Moment hierarchy for the spin-1/2 anisotropic XY model on a modulated square lattice, J = (1, 1, 0.5, 0.6), η = 0.25

Spins 1/2 with Pauli matrices X, Y, Z sit on an infinite square lattice with a periodic pattern of couplings. Its 2D cell has four sites (A1, A2, B1, B2), and B1(−1,0) is B1 shifted by (−1,0) cells. Each cell's eight bonds form four symmetry classes:
class 1, J₁ = 1: A1–A2 (making dimers)
class 2, J₂ = 1: A1–B1, A1–B1(−1,0), A2–B2, A2–B2(−1,0) (making chains)
class 3, J₃ = 0.5: A1–B2(0,1), A2–B1(−1,−1) (making dimers)
class 4, J₄ = 0.6: B1–B2 (making dimers)
H = Σ J (XᵢXⱼ + η YᵢYⱼ) counts each bond once, with η = 0.25. Bound the ground-state energy per site, e.

Bounds and proved ranges are rounded outwards (lower ends down, upper ends up). Gaps and percentages come from the printed numbers.

Let x₁, x₂, x₃, x₄ be the means of ⟨XX⟩ over each class and y₁, y₂, y₃, y₄ those of ⟨YY⟩ over each class. Then e = 0.25 x₁ + x₂ + 0.25 x₃ + 0.15 x₄ + 0.0625 y₁ + 0.25 y₂ + 0.0625 y₃ + 0.0375 y₄. Squares give a first bound. Products are symmetrized, so that anticommuting strings cancel, and a string outside H is bounded by ±1.
Call A1 site 0 and A2, B1, B1(−1,0), B2(0,1) sites 1 to 4, with T₁ = X₀X₁, T₂ = X₀X₂+X₀X₃, T₃ = X₀X₄, T₄ = Y₀Y₁, T₅ = Y₀Y₂+Y₀Y₃ and T₆ = Y₀Y₄. For V = 3.51 + 0.94 T₁ + T₂ + 0.44 T₃ + 0.22 T₄ + 0.27 T₅ + 0.11 T₆,
  0 ≤ V² = 12.3201 + 6.5988 T₁ + 7.02 T₂ + 3.0888 T₃ + 1.5444 T₄ + 1.8954 T₅ + 0.7722 T₆ + 0.8836 T₁² + 1.88 T₁T₂ + 0.8272 T₁T₃ + 0.4136 T₁T₄ + 0.5076 T₁T₅ + 0.2068 T₁T₆ + T₂² + 0.88 T₂T₃ + 0.44 T₂T₄ + 0.54 T₂T₅ + 0.22 T₂T₆ + 0.1936 T₃² + 0.1936 T₃T₄ + 0.2376 T₃T₅ + 0.0968 T₃T₆ + 0.0484 T₄² + 0.1188 T₄T₅ + 0.0484 T₄T₆ + 0.0729 T₅² + 0.0594 T₅T₆ + 0.0121 T₆².
On average T₁ = x₁, T₂ = 2x₂, T₃ = x₃, T₄ = y₁, T₅ = 2y₂, T₆ = y₃, T₁² = 1, T₁T₂ ≤ 2, T₁T₃ ≤ 1, T₁T₄ ≤ 1, T₁T₅ = 0, T₁T₆ = 0, T₂² ≤ 4, T₂T₃ ≤ 2, T₂T₄ = 0, T₂T₅ ≤ 2, T₂T₆ = 0, T₃² = 1, T₃T₄ = 0, T₃T₅ = 0, T₃T₆ ≤ 1, T₄² = 1, T₄T₅ ≤ 2, T₄T₆ ≤ 1, T₅² ≤ 4, T₅T₆ ≤ 2 and T₆² = 1, so 6.5988 x₁ + 14.04 x₂ + 3.0888 x₃ + 1.5444 y₁ + 3.7908 y₂ + 0.7722 y₃ ≥ −26.0918.
Call B1 site 0 and A1, A1(1,0), A2(1,1), B2 sites 1 to 4, with T₁ = X₀X₁+X₀X₂, T₂ = X₀X₃, T₃ = X₀X₄, T₄ = Y₀Y₁+Y₀Y₂, T₅ = Y₀Y₃ and T₆ = Y₀Y₄. For V = 3.47 + T₁ + 0.61 T₂ + 0.74 T₃ + 0.26 T₄ + 0.15 T₅ + 0.18 T₆,
  0 ≤ V² = 12.0409 + 6.94 T₁ + 4.2334 T₂ + 5.1356 T₃ + 1.8044 T₄ + 1.041 T₅ + 1.2492 T₆ + T₁² + 1.22 T₁T₂ + 1.48 T₁T₃ + 0.52 T₁T₄ + 0.3 T₁T₅ + 0.36 T₁T₆ + 0.3721 T₂² + 0.9028 T₂T₃ + 0.3172 T₂T₄ + 0.183 T₂T₅ + 0.2196 T₂T₆ + 0.5476 T₃² + 0.3848 T₃T₄ + 0.222 T₃T₅ + 0.2664 T₃T₆ + 0.0676 T₄² + 0.078 T₄T₅ + 0.0936 T₄T₆ + 0.0225 T₅² + 0.054 T₅T₆ + 0.0324 T₆².
On average T₁ = 2x₂, T₂ = x₃, T₃ = x₄, T₄ = 2y₂, T₅ = y₃, T₆ = y₄, T₁² ≤ 4, T₁T₂ ≤ 2, T₁T₃ ≤ 2, T₁T₄ ≤ 2, T₁T₅ = 0, T₁T₆ = 0, T₂² = 1, T₂T₃ ≤ 1, T₂T₄ = 0, T₂T₅ ≤ 1, T₂T₆ = 0, T₃² = 1, T₃T₄ = 0, T₃T₅ = 0, T₃T₆ ≤ 1, T₄² ≤ 4, T₄T₅ ≤ 2, T₄T₆ ≤ 2, T₅² = 1, T₅T₆ ≤ 1 and T₆² = 1, so 13.88 x₂ + 4.2334 x₃ + 5.1356 x₄ + 3.6088 y₂ + 1.041 y₃ + 1.2492 y₄ ≥ −25.4753.
Multiplying by 0.03789 and 0.02921 and adding gives e ≥ −1.73276 + R, with the remainder R = −0.00003 x₁ + 0.06259 x₂ + 0.00931 x₃ − 0.00002 x₄ + 0.00399 y₁ + 0.00096 y₂ + 0.00284 y₃ + 0.00102 y₄ (rounded away from zero). Since x₁ ≤ 1, x₂ ≥ −1, x₃ ≥ −1, x₄ ≤ 1, y₁ ≥ −1, y₂ ≥ −1, y₃ ≥ −1 and y₄ ≥ −1, R ≥ −0.08076. So e ≥ −1.8136.

Any state bounds e from above. These repeat a unit along the given cell vectors, perhaps with commuting or disjoint gates on top, so that interval arithmetic can evaluate them on the infinite lattice.
optimized unit | repeated by | e ≤
eight unentangled spins | (1,2) (1,0) | −1.65 + 10⁻⁶
eight spins with 16 commuting gates exp(−iθSᶻSᶻ), one a bond, in local axes | (1,2) (1,0) | −1.6595
two 12-site clusters | (2,2) (1,−2) | −1.6578
one 16-site cluster joined by four 4-site gates | (2,0) (0,2) | −1.6596

The matrix ⟨P†Q⟩ over any list of operators is positive semidefinite in every state. A ground state averaged over symmetries keeps its energy, so entries can be equated under translations and 4 point operations, and many vanish or coincide by spin symmetries and time reversal. Optimizing over the remaining entries, or moments, is a semidefinite program, whose dual certificate is verified in interval arithmetic. Lists are centred on A1 and B1, with 1 included, and reach is the sum of an operator's sites' distances from the centre, in bonds. For example, with A1, A2, B1, B2(0,1) as sites 0 to 3, the matrix's real part includes
P \ Q | X₀ | X₁ | X₂ | iZ₀Y₂ | iZ₀Y₃
X₀ | 1 | x₁ | x₂ | y₂ | y₃
X₁ | x₁ | 1 | ⟨X₁X₂⟩ | 0 | 0
X₂ | x₂ | ⟨X₁X₂⟩ | 1 | −⟨Z₀Z₂⟩ | 0
iZ₀Y₂ | y₂ | 0 | −⟨Z₀Z₂⟩ | 1 | ⟨Y₂Y₃⟩
iZ₀Y₃ | y₃ | 0 | 0 | ⟨Y₂Y₃⟩ | 1

rung | operators added (how many at each centre) | moments | e ≥ | relative gap to −1.6596 | seconds
1 | X, Y, Z to reach 1 (15+15); H's own bond strings to reach 1 (8+8) | 33 | −1.7008 | 2.5% | <0.1
2 | X, Y, Z to reach 2 (39+39) | 96 | −1.7008 | 2.5% | <0.1
3 | other Pauli strings on bonds to reach 1 (28+28) | 96 | −1.6631 | 0.21% | <0.1
4 | products of spins two steps apart to reach 2 (126+126) | 945 | −1.6615 | 0.11% | 0.5
5 | three-spin products to reach 2 (162+162) | 945 | −1.6600 | 0.024% | 0.5
6 | H's own bond strings to reach 5 (72+72); other Pauli strings on bonds to reach 3 (112+112); three-spin products to reach 3 (486+486) | 4241 | −1.6598 | 0.012% | 27
Three-spin products live on connected triples.

Starting from rung 5's −1.6600, each group of operators is either dropped or extended by one shell, and the extensions' gains were used to choose rung 6:
operators | e ≥ if dropped | next reach (how many) | moments | e ≥ if extended
X, Y, Z | −1.6600 | 3 (75+75) | 2610 | −1.6600
H's own bond strings | −1.6600 | 3 (32+32) | 1544 | −1.6599
other Pauli strings on bonds | −1.6602 | 3 (112+112) | 2450 | −1.6599
products of spins two steps apart | −1.6618 | not run | – | –
three-spin products | −1.6615 | 3 (486+486) | 3087 | −1.6598

Rung 6 raises the −1.8136 worked out above to −1.6598, with a separate certificate that isn't printed. So −1.6598 ≤ e ≤ −1.6596. Diagonalizing 16 sites with periods (2,0) (1,2) gives an uncertified −1.6597. Minimizing and maximizing a mean under rung 5 and e ≤ −1.6596 bounds it too.
symmetry-averaged mean | rung 6, uncertified | best trial state | proved range
x₁ | −0.993 | −0.994 | −0.996 to −0.989
x₂ | −0.995 | −0.995 | −0.997 to −0.991
x₃ | −0.992 | −0.992 | not run
x₄ | −0.993 | −0.994 | not run
y₁ | −0.051 | −0.051 | not run
y₂ | −0.055 | −0.055 | not run
y₃ | −0.023 | −0.023 | not run
y₄ | −0.031 | −0.031 | −0.059 to −0.007
XX on A1–B2 (2 steps) | 0.992 | not run | 0.987 to 0.995
XX on A1–A2(0,1) (2 steps) | 0.991 | not run | 0.985 to 0.995
XX on A1–A1(0,1) (3 steps) | −0.991 | not run | −0.997 to −0.980
XX on A1–A2(1,0) (3 steps) | −0.991 | not run | not run
XX on A1–B1(0,−1) (4 steps) | 0.992 | not run | not run

At other values of η, rung 5 and a state with commuting gates, its repeating unit and angles chosen afresh for each row, give these bounds, beside some of the rung's uncertified means:
η | e ≥ | e ≤ | relative gap | y₁ | y₂ | y₃ | y₄ | XX on A1–B2
−0.35 | −1.6701 | −1.6687 | 0.084% | 0.08 | 0.08 | 0.04 | 0.05 | 0.98
−0.15 | −1.6536 | −1.6534 | 0.012% | 0.03 | 0.03 | 0.01 | 0.02 | 1.00
0.05 | −1.6504 | −1.6503 | 0.0061% | −0.01 | −0.01 | −0.004 | −0.01 | 1.00
0.45 | −1.6840 | −1.6807 | 0.20% | −0.10 | −0.11 | −0.05 | −0.07 | 0.97
0.65 | −1.7268 | −1.7133 | 0.79% | −0.17 | −0.19 | −0.09 | −0.13 | 0.92
1.05 | −1.9582 | −1.8714 | 4.6% | −0.68 | −0.71 | −0.62 | −0.67 | 0.36